A one-dimensional mixture of four Bose gases with contact repulsion

Spinless particles fill an infinite line, with ħ = 1, total density 1 and pair potentials λc δ(x − x′). We bound the ground-state energy per particle, E, at λ = 0.02, 0.1, 0.5 and 5.

Species | Density | Mass | c with A | c with B | c with C | c with D
A (boson) | 0.1 | 1 | 4 | 1 | 0 | 0
B (boson) | 0.3 | 5 | 1 | 4 | 1 | 1
C (boson) | 0.4 | 2 | 0 | 1 | 4 | 4
D (boson) | 0.2 | 2 | 0 | 1 | 4 | 3

Bounds on E and e(γ) are rounded outwards (lower ones down, upper ones up). Gaps come from the printed numbers.

A Lieb–Liniger gas of density n, inverse mass μ and coupling g has the energy density μn³e(γ)/2, with γ = g/(μn). Here e rises from γ at weak coupling to π²/3, and is enclosed from its integral equation, at the unrounded γ. The lowest state of any symmetry is bosonic, so this is a lower bound for any set of species that share μ and g. Split H into such pieces, where the μ's of those that hold a species add to at most its 1/mass, and the g's of those that hold a pair to at most its λc. The pieces' energies add to a lower bound.

λ | Piece | n | μ | g | γ | e(γ) ≥ | Energy
0.02 | BCD | 0.9 | 0.093 | 0.02 | 0.239 | 0.19305 | 0.006544
0.02 | AB | 0.4 | 0.046 | 0.02 | 1.09 | 0.68098 | 0.001002
0.02 | CD | 0.6 | 0.31 | 0.04 | 0.215 | 0.17571 | 0.005883
0.02 | A | 0.1 | 0.954 | 0.06 | 0.629 | 0.44254 | 0.000211
0.02 | B | 0.3 | 0.061 | 0.04 | 2.19 | 1.1130 | 0.000917
0.02 | C | 0.4 | 0.097 | 0.02 | 0.515 | 0.37543 | 0.001165
So E ≥ 0.01572. Unused coupling: CD 0.02.
0.1 | BCD | 0.9 | 0.12 | 0.1 | 0.926 | 0.6023 | 0.02634
0.1 | AB | 0.4 | 0.051 | 0.1 | 4.90 | 1.752 | 0.00286
0.1 | CD | 0.6 | 0.3 | 0.2 | 1.11 | 0.6923 | 0.02243
0.1 | A | 0.1 | 0.949 | 0.3 | 3.16 | 1.393 | 0.00066
0.1 | B | 0.3 | 0.029 | 0.2 | 23.0 | 2.788 | 0.00109
0.1 | C | 0.4 | 0.08 | 0.1 | 3.13 | 1.384 | 0.00354
So E ≥ 0.0569. Unused coupling: CD 0.1.
0.5 | BCD | 0.9 | 0.185 | 0.5 | 3.00 | 1.352 | 0.0912
0.5 | AB | 0.4 | 0.0149 | 0.44 | 73.8 | 3.118 | 0.0015
0.5 | CD | 0.6 | 0.315 | 1 | 5.29 | 1.815 | 0.0617
0.5 | A | 0.1 | 0.9851 | 1.56 | 15.8 | 2.602 | 0.0013
0.5 | B | 0.3 | 0.0001 | 1.06 | 35300 | 3.288 | 4×10⁻⁶
So E ≥ 0.155. Unused coupling: AB 0.06, CC 0.5, CD 0.5.
5 | BCD | 0.9 | 0.2 | 5 | 27.8 | 2.865 | 0.2089
5 | CD | 0.6 | 0.3 | 10 | 55.6 | 3.065 | 0.0993
5 | A | 0.1 | 1 | 20 | 200 | 3.225 | 0.0016
So E ≥ 0.309. Unused coupling: AB 5, BB 15, CC 5, CD 5.

From above, a group of species shares one Lieb–Liniger wavefunction, with μ averaged over its particles and g over its pairs. Groups that overlap are independent, and add the mean field λc n n′ for each two of their species. Separate domains divide the line; n is then the density inside one, and its energy is weighted by its share.

λ | Group | Domain (share) | n | μ | g | γ | e(γ) ≤ | Energy
0.02 | A | 1 (1) | 0.1 | 1 | 0.08 | 0.800 | 0.5372 | 0.000269
0.02 | B | 1 (1) | 0.3 | 0.2 | 0.08 | 1.33 | 0.7925 | 0.002140
0.02 | CD | 1 (1) | 0.6 | 0.5 | 7/90 | 0.259 | 0.2076 | 0.011210
Mean field adds 0.004200, so E ≤ 0.01782.
0.1 | A | 1 (1) | 0.1 | 1 | 0.4 | 4.00 | 1.585 | 0.00079
0.1 | B | 1 (1) | 0.3 | 0.2 | 0.4 | 6.67 | 2.004 | 0.00541
0.1 | CD | 1 (1) | 0.6 | 0.5 | 7/18 | 1.30 | 0.7763 | 0.04192
Mean field adds 0.02100, so E ≤ 0.0692.
0.5 | A | 1 (0.28) | 5/14 | 1 | 2 | 5.60 | 1.863 | 0.0119
0.5 | D | 1 (0.28) | 5/7 | 0.5 | 1.5 | 4.20 | 1.625 | 0.0415
0.5 | B | 2 (0.72) | 5/12 | 0.2 | 2 | 24.0 | 2.807 | 0.0146
0.5 | C | 2 (0.72) | 5/9 | 0.5 | 2 | 7.20 | 2.065 | 0.0637
Mean field adds 0.0833, so E ≤ 0.215.
5 | A | 1 (0.73) | 10/73 | 1 | 20 | 146 | 3.202 | 0.0030
5 | CD | 1 (0.73) | 60/73 | 0.5 | 175/9 | 47.3 | 3.030 | 0.3070
5 | B | 2 (0.27) | 10/9 | 0.2 | 20 | 90.0 | 3.149 | 0.1166
So E ≤ 0.427.

Method | λ = 0.02 | λ = 0.1 | λ = 0.5 | λ = 5
E ≥, pieces of one species (0.04 s per λ) | 0.00810 | 0.0257 | 0.051 | 0.067
E ≥, pieces of up to two species (0.09 s) | 0.01469 | 0.0521 | 0.128 | 0.206
E ≥, pieces of up to three species (0.09 s) | 0.01572 | 0.0569 | 0.155 | 0.309
E ≥, pieces of up to four species (0.1 s) | 0.01572 | 0.0569 | 0.155 | 0.309
E ≤, all independent | 0.01871 | 0.0788 | 0.317 | 2.718
E ≤, one group | 0.01942 | 0.0818 | 0.273 | 0.647
E ≤, all apart | 0.03117 | 0.1213 | 0.344 | 0.635
E ≤, best grouping | 0.01782 | 0.0692 | 0.215 | 0.427
best gap/upper bound | 12% | 18% | 28% | 28%